The least kinetic energy at given moments

(a) A state of a particle on the line has ⟨x⟩ = 0, ⟨x²⟩ = 11/3, ⟨x³⟩ = 0, ⟨x⁴⟩ = 23, ⟨x⁵⟩ = 0 and ⟨x⁶⟩ = 195. Bound the least possible value T of ‖∇ψ‖² for such a state, with ‖ψ‖ = 1.
(b) As in (a), with ⟨x⟩ = 8/5, ⟨x²⟩ = 17/5, ⟨x³⟩ = 36/5, ⟨x⁴⟩ = 99/5, ⟨x⁵⟩ = 48 and ⟨x⁶⟩ = 159.

Bounds are rounded outwards (lower ones down, upper ones up). Gaps and percentages come from the rounded numbers as printed.

(a) Every real W(x) gives T ≥ ⟨W′ − W²⟩. For W = ΣaᵢWᵢ that is a·b − a·Ma, with bᵢ = ⟨Wᵢ′⟩ and Mᵢⱼ = ⟨WᵢWⱼ⟩, and it is largest at Ma = b/2.

Take W₁ = 1:
  b₁ = 0
  M₁₁ = 1
That gains nothing.

Add W₂ = x:
  b₂ = 1
  M₁₂ = ⟨x⟩ = 0
  M₂₂ = ⟨x²⟩ = 11/3
The best field is W = 3x/22, so T ≥ ((3/22)·1)/2 = 3/44 > 0.068.

Add W₃ = x²:
  b₃ = ⟨2x⟩ = 0
  M₁₃ = ⟨x²⟩ = 11/3
  M₂₃ = ⟨x³⟩ = 0
  M₃₃ = ⟨x⁴⟩ = 23
That gains nothing, as the odd moments vanish.

Add W₄ = x³:
  b₄ = ⟨3x²⟩ = 11
  M₁₄ = ⟨x³⟩ = 0
  M₂₄ = ⟨x⁴⟩ = 23
  M₃₄ = ⟨x⁵⟩ = 0
  M₄₄ = ⟨x⁶⟩ = 195
The best field is W = 13x³/279 − 29x/186, so T ≥ (−(29/186)·1 + (13/279)·11)/2 = 199/1116 > 0.178.

The given moments are those of ψ = (1 + x²)φ with φ = e^(−x²/4), as follows from x being Gaussian with mean 0 and variance 1 under φ². In those averages
  norm = ⟨x⁴ + 2x² + 1⟩ = 3 + 2 + 1 = 6
  kinetic = ⟨x⁶/4 − 3x⁴/2 + 9x²/4⟩ = 15/4 − 9/2 + 9/4 = 3/2
so T ≤ (3/2)/6 = 1/4 = 0.25.

So 0.178 ≤ T ≤ 0.250, a gap of 29% of the upper bound. The successive lower bounds 0.068 and 0.178 reach 27% and 71% of it.

(b) Take W₁ = 1:
  b₁ = 0
  M₁₁ = 1
That gains nothing.

Add W₂ = x:
  b₂ = 1
  M₁₂ = ⟨x⟩ = 8/5
  M₂₂ = ⟨x²⟩ = 17/5
The best field is W = 25x/42 − 20/21, so T ≥ ((25/42)·1)/2 = 25/84 > 0.297.

Add W₃ = x²:
  b₃ = ⟨2x⟩ = 16/5
  M₁₃ = ⟨x²⟩ = 17/5
  M₂₃ = ⟨x³⟩ = 36/5
  M₃₃ = ⟨x⁴⟩ = 99/5
The best field is W = 29x²/239 + 163x/478 − 229/239, so T ≥ ((163/478)·1 + (29/239)·(16/5))/2 = 1743/4780 > 0.364.

Add W₄ = x³:
  b₄ = ⟨3x²⟩ = 51/5
  M₁₄ = ⟨x³⟩ = 36/5
  M₂₄ = ⟨x⁴⟩ = 99/5
  M₃₄ = ⟨x⁵⟩ = 48
  M₄₄ = ⟨x⁶⟩ = 159
The best field is W = −115x³/3421 + 571x²/3421 + 3947x/6842 − 4271/3421, so T ≥ ((3947/6842)·1 + (571/3421)·(16/5) − (115/3421)·(51/5))/2 = 26277/68420 > 0.384.

The given moments are those of ψ = (1 + 2x + x²)φ with φ = e^(−x²/4), as follows from x being Gaussian with mean 0 and variance 1 under φ². In those averages
  norm = ⟨x⁴ + 4x³ + 6x² + 4x + 1⟩ = 3 + 6 + 1 = 10
  kinetic = ⟨x⁶/4 + x⁵ − x⁴/2 − 5x³ − 7x²/4 + 6x + 4⟩ = 15/4 − 3/2 − 7/4 + 4 = 9/2
so T ≤ (9/2)/10 = 9/20 = 0.45.

So 0.384 ≤ T ≤ 0.450, a gap of 15% of the upper bound. The successive lower bounds 0.297, 0.364 and 0.384 reach 66%, 81% and 85% of it.